Weighted clusters for a Kitaev–Heisenberg-type model on the honeycomb lattice, K = (−1, −1), J = −0.2

Spins 1/2 with Pauli matrices σ = (X, Y, Z) sit on the infinite honeycomb lattice. Its 2D cell has four sites (A1 to A4), and A2(1,0) is A2 shifted by (1,0) cells. Each cell's six bonds form two symmetry classes:
class 1, K₁ = −1: x-bonds A1–A2(1,0), A3–A4(−1,0); y-bonds A1–A2, A3–A4 (making chains)
class 2, K₂ = −1: z-bonds A1–A4(0,−1), A2–A3 (making dimers)
H = Σ K σᵞᵢσᵞⱼ + J Σ σᵢ·σⱼ counts each bond once, with J = −0.2. Here γ is the bond's own axis. Bound the ground-state energy per site, e.

Bounds are rounded outwards (lower ones down, upper ones up). Unless stated otherwise, gaps and percentages come from the printed numbers.

Let k₁, k₂ be the means of ⟨σᵞσᵞ⟩ over each class and c₁, c₂ those of ⟨σ·σ⟩ over each class. Then e = −k₁ − 0.5 k₂ − 0.2 c₁ − 0.1 c₂. A symmetry that permutes the bonds' axes permutes X, Y and Z with them, by a rotation that includes time reversal if the permutation is odd. One bond is diagonal in Bell states, with levels 1.6, 0.8, −1.2, −1.2. Term by term, e ≥ −(3/2) × 1.2 = −1.8000.

Any state bounds e from above. These repeat a unit along the given cell vectors, perhaps with commuting or disjoint gates on top, so that interval arithmetic can evaluate them on the infinite lattice.
optimized unit | repeated by | e ≤
four unentangled spins | (1,0) (0,1) | −0.8 + 10⁻⁶
four spins with 6 commuting gates exp(−iθSᶻSᶻ), one a bond, in local axes | (1,0) (0,1) | −0.9661
one 16-site cluster | (2,1) (2,−1) | −0.9445
one 16-site cluster joined by four 4-site gates | (2,1) (2,−1) | −0.9775

For Anderson's cluster bound, spread one cell's total couplings, −4 for k₁, −2 for k₂, −0.8 for c₁ and −0.4 for c₂, over the matching terms in a cluster, to make an operator W. Averaged over its symmetry copies, ⟨W⟩ = 4e in the ground state, so e ≥ λ/4 for its lowest eigenvalue λ. The weights can be tuned, and other terms added with weights that cancel over equivalent places, since neither changes that average. These are six of 41 clusters tried with tuned weights, each the best trade-off of bound and simplicity in its size range, except IV, picked as a weaker contrast:
I, a class-2 bond with three of its four neighbours: A1, A4(0,−1), A2, A2(1,0), A3(0,−1)
II, a class-1 bond with its four neighbours: A1, A2(1,0), A3(1,0), A4(0,−1), A2, A1(1,0)
III, A1 with its three neighbours and five further sites: A1, A4(0,−1), A2, A2(1,0), A3, A3(1,0), A4, A1(1,0), A1(−1,0)
IV, a hexagon with four of its six neighbours: A1, A2, A3, A4, A3(1,0), A2(1,0), A1(1,0), A1(−1,0), A4(1,0), A4(−1,0)
V, A1 with its three neighbours and seven further sites: A1, A4(0,−1), A2, A2(1,0), A3, A3(1,0), A4, A3(0,−1), A3(1,−1), A1(1,0), A1(−1,0)
VI, A1 with its three neighbours and eight further sites: A1, A4(0,−1), A2, A2(1,0), A3, A3(1,0), A4, A3(0,−1), A3(1,−1), A1(1,0), A1(−1,0), A1(0,1)

The table has certified lower bounds on e, with the number of free weights in brackets. The gap is from a row's best bound to the best trial state's energy, relative to that energy's magnitude, 0.9775.
cluster | sites | bonds by class | equal weights | tuned weights | added pair terms | added four-site terms | gap | seconds
I | 5 | 3+1 | −1.1958 | −1.1193 (4) | −1.0928 (18) | −1.0918 (42) | 12% | 0.2
II | 6 | 3+2 | −1.1549 | −1.0928 (2) | −1.0806 (10) | −1.0806 (20) | 11% | 0.3
III | 9 | 6+3 | −1.1248 | −1.0639 (6) | −1.0441 (31) | not run | 6.8% | 1
IV | 10 | 8+2 | −1.0854 | −1.0694 (2) | −1.0545 (15) | not run | 7.9% | 1
V | 11 | 8+3 | −1.0829 | −1.0453 (8) | −1.0214 (55) | not run | 4.5% | 13
VI | 12 | 8+4 | −1.0764 | −1.0418 (10) | −1.0192 (69) | not run | 4.3% | 18
On VI, tuned weights close 35% of the gap from −1.0764 and added pair terms 23%. The 9 sites of III beat the 10 of IV by 0.0104.

Number the sites of VI from 1 to 12. Each row's terms share its weight evenly.
for | terms | equal weight | mean in a ground state of that W | tuned weight
k₁ | 1–3, 1–4 | −1 | 0.431 | −2.17
k₁ | 2–8, 2–9 | −1 | 0.639 | −0.51
k₁ | 3–11, 4–10 | −1 | 0.661 | −0.85
k₁ | 5–7, 6–7 | −1 | 0.449 | −0.47
k₂ | 1–2 | −0.5 | 0.385 | −0.9
k₂ | 3–5, 4–6 | −1 | 0.554 | −0.97
k₂ | 7–12 | −0.5 | 0.740 | −0.13
c₁ | 1–3, 1–4 | −0.2 | 0.840 | −0.34
c₁ | 2–8, 2–9 | −0.2 | 0.893 | −0.15
c₁ | 3–11, 4–10 | −0.2 | 0.861 | −0.24
c₁ | 5–7, 6–7 | −0.2 | 0.872 | −0.07
c₂ | 1–2 | −0.1 | 0.759 | −0.14
c₂ | 3–5, 4–6 | −0.2 | 0.769 | −0.24
c₂ | 7–12 | −0.1 | 0.863 | −0.02
Equal weights let k₁ be 0.431 on 1–3 but 0.661 on the equivalent 3–11. Tuning gives these two terms the weights −1.1 and −0.43, and both means become 0.554 in a mixture of the tuned W's lowest states. With these rounded weights, interval Cholesky factorization proves W ≥ −4.1671, so e ≥ −1.0418.

That optimum still tells apart operators that the lattice makes equivalent. Added terms equalize the sets (a), (b) and (c) in turn, each the best of up to four tried, using 15 of the 59 further free weights.
set | added terms | mean just before its turn | weight
(a) | Z₁Z₅, Z₁Z₆ | 0.171 | 0.24
(a) | Z₁Z₈, Z₁Z₉ | 0.082 | −0.01
(a) | Z₂Z₃, Z₂Z₄ | 0.106 | −0.19
(a) | Z₃Z₇, Z₄Z₇ | 0.166 | −0.13
(a) | Z₆Z₁₀, Z₅Z₁₁ | 0.107 | −0.01
(a) | Z₅Z₁₂, Z₆Z₁₂ | 0.421 | 0.11
(a) | Z₉Z₁₀, Z₈Z₁₁ | 0.063 | −0.01
(b) | X₃X₉, Y₄Y₈ | 0.461 | 0.01
(b) | X₄X₈, Y₃Y₉ | 0.106 | −0.02
(b) | X₇X₁₀, Y₇Y₁₁ | 0.139 | −0.03
(b) | X₇X₁₁, Y₇Y₁₀ | 0.428 | 0.04
(c) | X₁X₆, Y₁Y₅ | 0.220 | 0.02
(c) | X₁X₉, Y₁Y₈ | 0.310 | 0.23
(c) | X₂X₄, Y₂Y₃ | 0.216 | −0.1
(c) | X₄X₇, Y₃Y₇ | 0.190 | −0.13
(c) | X₅X₁₁, Y₆Y₁₀ | 0.257 | −0.04
(c) | X₆X₁₂, Y₅Y₁₂ | 0.241 | 0.02
(c) | X₈X₁₁, Y₉Y₁₀ | 0.325 | 0
The 14 earlier weights are now −1.85, −0.82, −0.86, −0.47, −0.81, −0.99, −0.2, −0.46, −0.05, −0.1, −0.19, −0.35, −0.03, −0.02. With this rounding, W ≥ −4.1184, so e ≥ −1.0296, a gain of 0.0122. With unrounded weights, the three steps bring 32%, 41% and 26% of the gain (99% in all, owing to rounding). The table's −1.0192 comes from a separate certificate, with all 69 free weights tuned to seven decimals.

The best lower bound is the table's entry for VI with added pair terms, whose certificate isn't printed. So −1.0192 ≤ e ≤ −0.9775, which is 0.1775 to 0.2192 below the unentangled state's −0.8. Diagonalizing 16 sites with periods (2,1) (2,−1) gives an uncertified −0.9878.
uncertified mean | optimum of cluster VI | best trial state | difference × coefficient in e
k₁ | 0.5369 | 0.5506 | −0.0137
k₂ | 0.5092 | 0.3512 | 0.0790
c₁ | 0.7672 | 0.8236 | −0.0113
c₂ | 0.7422 | 0.8657 | −0.0124
The last column adds up to 0.0416, which differs from cluster VI's gap of 0.0417 owing to rounding.

Retuning cluster V, without added terms, at other values of J gives these bounds, beside its uncertified means:
J | e ≥ | k₁ | k₂ | c₁ | c₂
−0.8 | −1.8404 | 0.52 | 0.40 | 0.93 | 0.94
−0.6 | −1.5641 | 0.53 | 0.43 | 0.90 | 0.92
−0.4 | −1.2970 | 0.55 | 0.46 | 0.86 | 0.88
0 | −0.8204 | 0.55 | 0.55 | 0.56 | 0.56
0.2 | −0.7266 | 0.55 | 0.47 | 0.26 | 0.07
0.6 | −0.8173 | 0.40 | −0.20 | −0.18 | −1.38
Used as a trial state at another J, the original ground state has energy e + (c₁ + 0.5 c₂)(J + 0.2), which can't be below that row's bound. Since e ≤ −0.9775, J = 0 gives c₁ + 0.5 c₂ ≥ (−0.8204 + 0.9775)/0.2 ≥ 0.785 and J = −0.8 gives c₁ + 0.5 c₂ ≤ (−1.8404 + 0.9775)/(−0.6) ≤ 1.439.